Two-electron density-matrix bounds for triplet NaP at 4.5 Å, (6e, 8o)

The bond is stretched from 2.67 to 4.5 Å. H is the Coulomb Hamiltonian of 6 electrons in the 8 natural orbitals of a ³A₂ CASSCF/cc-pVDZ solution, with 10 inner orbitals (6 a₁, 2 b₁, 2 b₂) kept full. This finite model is defined by its integrals in double precision, and its lower bounds say nothing about the continuum.

Orbitals (C2v labels; main atomic weights; outer means beyond the valence shells):
1 (a₁): P 3sσ
2 (a₁): σ; P 3p 54%, Na 3s 46%
3 (b₁), 4 (b₂): P 3pπ
5 (a₁): σ*; Na 3s 54%, P 3p 46%
6 (a₁): outer P dσ
7 (b₁), 8 (b₂): outer P dπ

The determinant Φ with occupations |22110000⟩ and unpaired spins up lies at −502.4756 hartree. E is H's lowest triplet eigenvalue, in millihartree (mEh) from there, and −E will be called the correlation energy. How closely does each positivity condition bound E, and what does it forbid?

Energy bounds are rounded outwards (lower ones down, upper ones up). The gaps and percentages that follow come from the printed numbers, and are rounded down where marked ≥.

⟨H⟩ is linear in the one- and two-electron density matrices (the moments), so its minimum under conditions that every state obeys is a lower bound, here certified in interval arithmetic. The minimizing moments are called the optimum. With annihilators a, occupations n = a†a and their total N, ⟨B†B⟩ ≥ 0 for any linear combination B of monomials aa (D), a†a† (Q) or a†a (G). For aaa (T1) or a†aa (T2), the three-electron terms cancel in ⟨B†B + BB†⟩ ≥ 0. With S_z = S = 1, the sum rules are ⟨X(N↑ − 4)⟩ = ⟨X(N↓ − 2)⟩ = ⟨XS₊⟩ = 0 for X = 1 or a†a. They fix 6 ↑↑, 8 ↑↓ and 1 ↓↓ electron pairs, and 6, 24 and 15 hole pairs. The 876 distinct moments fill blocks of these sizes.
operators | A₁ | A₂ | B₁ | B₂
D, Q, ΔS_z = 0 | 24 | 8 | 16 | 16
D, Q, ΔS_z = ±1 | 8 | 4 | 8 | 8
G, ΔS_z = 0 | 48 | 16 | 32 | 32
G, ΔS_z = ±1 | 24 | 8 | 16 | 16
T1, ΔS_z = ±1/2 | 64 | 48 | 56 | 56
T1, ΔS_z = ±3/2 | 12 | 16 | 14 | 14
T2, ΔS_z = ±1/2 | 224 | 144 | 184 | 184
T2, ΔS_z = ±3/2 | 64 | 48 | 56 | 56

H couples Φ by V = 51 mEh to a function with occupations |21111000⟩ that lies Δ = 106 above it, so those two alone reach about Δ/2 − √(V² + Δ²/4) = −21. Full CI (384 ³A₂ functions) gives a state Ψ with the leading weights |22110000⟩ 0.472, |21111000⟩ 0.279, |20112000⟩ 0.217, |11111100⟩ 0.0067, |11210010⟩ 0.0028, |11120001⟩ 0.0028 and occupations 1.970, 1.256, 0.998, 0.998, 0.740, 0.013, 0.012, 0.012. With such a weight, Φ may lie well above the Hartree–Fock determinant, which would make relative gaps look smaller. Ψ proves E ≤ −126.547 and is numerically exact, so a lower bound's gap to that is its own slack. Among cheaper upper bounds, CISD (85 functions) gives −114.2, CISDT (227 functions) gives −125.01 and CISDTQ (349 functions) gives −126.539, with excitations counted by orbital occupations.

In the ladder, Pauli caps each spin orbital at one electron. An eigenvalue is the least value of a condition's mean square over B with coefficients of norm 1, and the last column has those below −10⁻⁵ of the next two conditions, at each optimum.
conditions | E ≥ | gap | gap over −E | seconds | eigenvalues
D | −1430 | 1303.453 | 1030% | 0.5 | Q −1.6, G −5.0
D+Pauli | −865 | 738.453 | 584% | 0.4 | Q −0.76, G −2.2
DQ | −286.9 | 160.353 | 127% | 0.5 | G −0.43, T1 −0.20
DG | −140.72 | 14.173 | 11% | 0.7 | Q −0.031, T1 −0.037
DQG | −137.60 | 11.053 | 8.7% | 0.8 | T1 −0.0072, T2 −0.013
DQG+T1 | −134.77 | 8.223 | 6.5% | 1.6 | T2 −0.0073
DQG+T2 | −126.883 | 0.336 | 0.27% | 10 | T1 −0.00006
DQG+T1+T2 | −126.881 | 0.334 | 0.26% | 11 | –

D alone lets orbital 1 [P 3sσ] hold 2.86 electrons, and Pauli closes 43% of the D gap.

The D+Pauli optimum violates Q, for example on orbitals 1 [P 3sσ] and 3 [P 3pπ]. Take B₁ = a†₁↑a†₁↓ and B₂ = a†₃↑a†₃↓.
rounded mean of | Ψ | D+Pauli
B₁†B₁ = (1−n₁↑)(1−n₁↓) = 1 − n₁↑ − n₁↓ + n₁↑n₁↓ | 0.002 | 0.740
B₂†B₂ = (1−n₃↑)(1−n₃↓) = 1 − n₃↑ − n₃↓ + n₃↑n₃↓ | 0.006 | 0.570
B₁†B₂ = a₁↓a₁↑a†₃↑a†₃↓ = a†₃↑a†₃↓a₁↓a₁↑ | 0.000 | −1.061
In the last column the cross term's size exceeds the Cauchy–Schwarz limit √(0.740×0.570) = 0.649. For B = B₁ + B₂, ⟨B†B⟩ = 0.740 + 0.570 − 2×1.061 = −0.812, against 0.008 in Ψ. In all, Q closes 78% of the D+Pauli gap. Imposing this 2×2 block alone gives E ≥ −855, or 1.7% of the gain from Q. All of Q on these 2 orbitals gives E ≥ −823, or 7.3% of that gain.

The DQ optimum violates G, for example on orbitals 1 [P 3sσ], 2 [σ], 3 [P 3pπ] and 7 [outer P dπ]. Take B₁ = a†₁↑a₇↓ and B₂ = a†₃↑a₂↓.
rounded mean of | Ψ | DQ
B₁†B₁ = (1−n₁↑)n₇↓ = n₇↓ − n₁↑n₇↓ | 0.001 | −0.011
B₂†B₂ = n₂↓(1−n₃↑) = n₂↓ − n₂↓n₃↑ | 0.006 | −0.013
B₁†B₂ = a†₇↓a₁↑a†₃↑a₂↓ = −a†₃↑a†₇↓a₂↓a₁↑ | −0.001 | −0.101
The last column's −0.013 for B₂ is already impossible, and the cross term makes it worse. For B = B₁ + B₂, ⟨B†B⟩ = −0.011 − 0.013 − 2×0.101 = −0.226, against 0.005 in Ψ. In all, G closes 93% of the DQ gap. Imposing this 2×2 block alone gives E ≥ −284.4, or 1.7% of the gain from G. All of G on these 4 orbitals gives E ≥ −282.3, or 3.1% of that gain.

Q closes 22% of the DG gap. Its eigenvalue −0.031 at that optimum belongs to B = 0.67 a†₁↑a†₁↓ + 0.44 a†₃↑a†₃↓ + 0.44 a†₄↑a†₄↓ + 0.26 a†₂↓a†₅↑ + 0.22 a†₂↑a†₂↓ + …

The DQG optimum violates T1, for example on orbitals 3, 4 [P 3pπ] and 6 [outer P dσ]. For B = a₆↑a₄↑a₃↑ (braces are anticommutators), {B†, B} = n₃↑n₄↑n₆↑ + (1−n₃↑)(1−n₄↑)(1−n₆↑) = 1 − n₃↑ − n₄↑ − n₆↑ + n₃↑n₄↑ + n₃↑n₆↑ + n₄↑n₆↑ has the mean 0.0061 in Ψ, but −0.0017 in that optimum. In all, T1 closes 26% of the DQG gap. Imposing this inequality alone gains next to nothing. All of T1 on these 3 orbitals gains next to nothing.

The DQG optimum violates T2, for example on orbitals 2 [σ], 3 [P 3pπ], 5 [σ*] and 7 [outer P dπ]. Take B₁ = a†₅↓a₇↑a₃↑ and B₂ = a†₃↓a₇↑a₂↑.
rounded mean of | Ψ | DQG
{B₁†, B₁} = n₃↑(1−n₅↓)n₇↑ + (1−n₃↑)n₅↓(1−n₇↑) = n₅↓ − n₃↑n₅↓ + n₃↑n₇↑ − n₅↓n₇↑ | 0.0041 | 0.0034
{B₂†, B₂} = n₂↑(1−n₃↓)n₇↑ + (1−n₂↑)n₃↓(1−n₇↑) | 0.0044 | 0.0027
{B₁†, B₂} = −[n₇↑ + (1−n₇↑)]a†₃↑a†₃↓a₅↓a₂↑ = −a†₃↑a†₃↓a₅↓a₂↑ | −0.0024 | −0.0058
In the last column the cross term's size exceeds the Cauchy–Schwarz limit √(0.0034×0.0027) = 0.0030. For B = B₁ + B₂, ⟨B†B + BB†⟩ = 0.0034 + 0.0027 − 2×0.0058 = −0.0055, against 0.0037 in Ψ. In all, T2 closes 97% of the DQG gap. Imposing this 2×2 block alone gains next to nothing. All of T2 on these 4 orbitals gives E ≥ −137.56, or 0.4% of the gain from T2.

The DQG+T1 optimum violates T2, for example on orbitals 2 [σ], 3, 4 [P 3pπ], 5 [σ*], 6 [outer P dσ] and 7, 8 [outer P dπ]. Take B₁ = a†₆↑a₅↓a₂↓, B₂ = a†₇↑a₃↓a₂↓ and B₃ = a†₈↑a₄↓a₂↓.
rounded mean of | Ψ | DQG+T1
{B₁†, B₁} = n₂↓n₅↓(1−n₆↑) + (1−n₂↓)(1−n₅↓)n₆↑ = n₆↑ + n₂↓n₅↓ − n₂↓n₆↑ − n₅↓n₆↑ | 0.0075 | 0.0040
{B₂†, B₂} = n₂↓n₃↓(1−n₇↑) + (1−n₂↓)(1−n₃↓)n₇↑ | 0.0023 | 0.0010
{B₃†, B₃} = n₂↓n₄↓(1−n₈↑) + (1−n₂↓)(1−n₄↓)n₈↑ | 0.0023 | 0.0010
{B₁†, B₂} = −[n₂↓ + (1−n₂↓)]a†₅↓a†₇↑a₆↑a₃↓ = −a†₅↓a†₇↑a₆↑a₃↓ | −0.0019 | −0.0024
{B₁†, B₃} = −[n₂↓ + (1−n₂↓)]a†₅↓a†₈↑a₆↑a₄↓ = −a†₅↓a†₈↑a₆↑a₄↓ | 0.0019 | 0.0024
{B₂†, B₃} = −[n₂↓ + (1−n₂↓)]a†₃↓a†₈↑a₇↑a₄↓ = −a†₃↓a†₈↑a₇↑a₄↓ | −0.0004 | −0.0001
For B = B₁ + B₂ − B₃, the last column gives ⟨B†B + BB†⟩ = 0.0040 + 0.0010 + 0.0010 − 2×0.0024 − 2×0.0024 + 2×0.0001 = −0.0034, against 0.0053 in Ψ. In all, T2 closes 96% of the DQG+T1 gap. Imposing this 3×3 block alone gains next to nothing. All of T2 on these 7 orbitals gives E ≥ −133.18, or 20% of the gain from T2.

The optima's moments, here and above, are uncertified. In this selection, n with no arrow counts both spins, and S is an orbital's spin.
rounded mean of | Ψ | DQG+T1+T2 | DQG+T1 | DQG | DQ
n₁ | 1.970 | 1.969 | 1.966 | 1.965 | 1.852
n₂ | 1.256 | 1.257 | 1.260 | 1.268 | 1.197
n₃, n₄ | 0.998 | 0.998 | 0.995 | 0.993 | 0.904
n₅ | 0.740 | 0.740 | 0.740 | 0.732 | 0.896
n₆ | 0.013 | 0.013 | 0.016 | 0.017 | 0.077
n₇, n₈ | 0.012 | 0.012 | 0.015 | 0.015 | 0.085
a†₅↑a†₅↓a₂↓a₂↑ | −0.322 | −0.321 | −0.316 | −0.311 | −0.030
a†₆↑a†₆↓a₁↓a₁↑ | −0.026 | −0.027 | −0.045 | −0.046 | −0.055
a†₇↑a†₇↓a₁↓a₁↑ | −0.026 | −0.027 | −0.039 | −0.039 | −0.054
S₃·S₄ | 0.245 | 0.245 | 0.237 | 0.235 | 0.129
S₂·S₃ | −0.077 | −0.077 | −0.074 | −0.076 | −0.092

So −126.881 ≤ E ≤ −126.547. CISD provably holds at least 114.2/137.60 ≥ 82.9% of the correlation energy by DQG, and 114.2/126.881 ≥ 90.0% by DQG+T1+T2.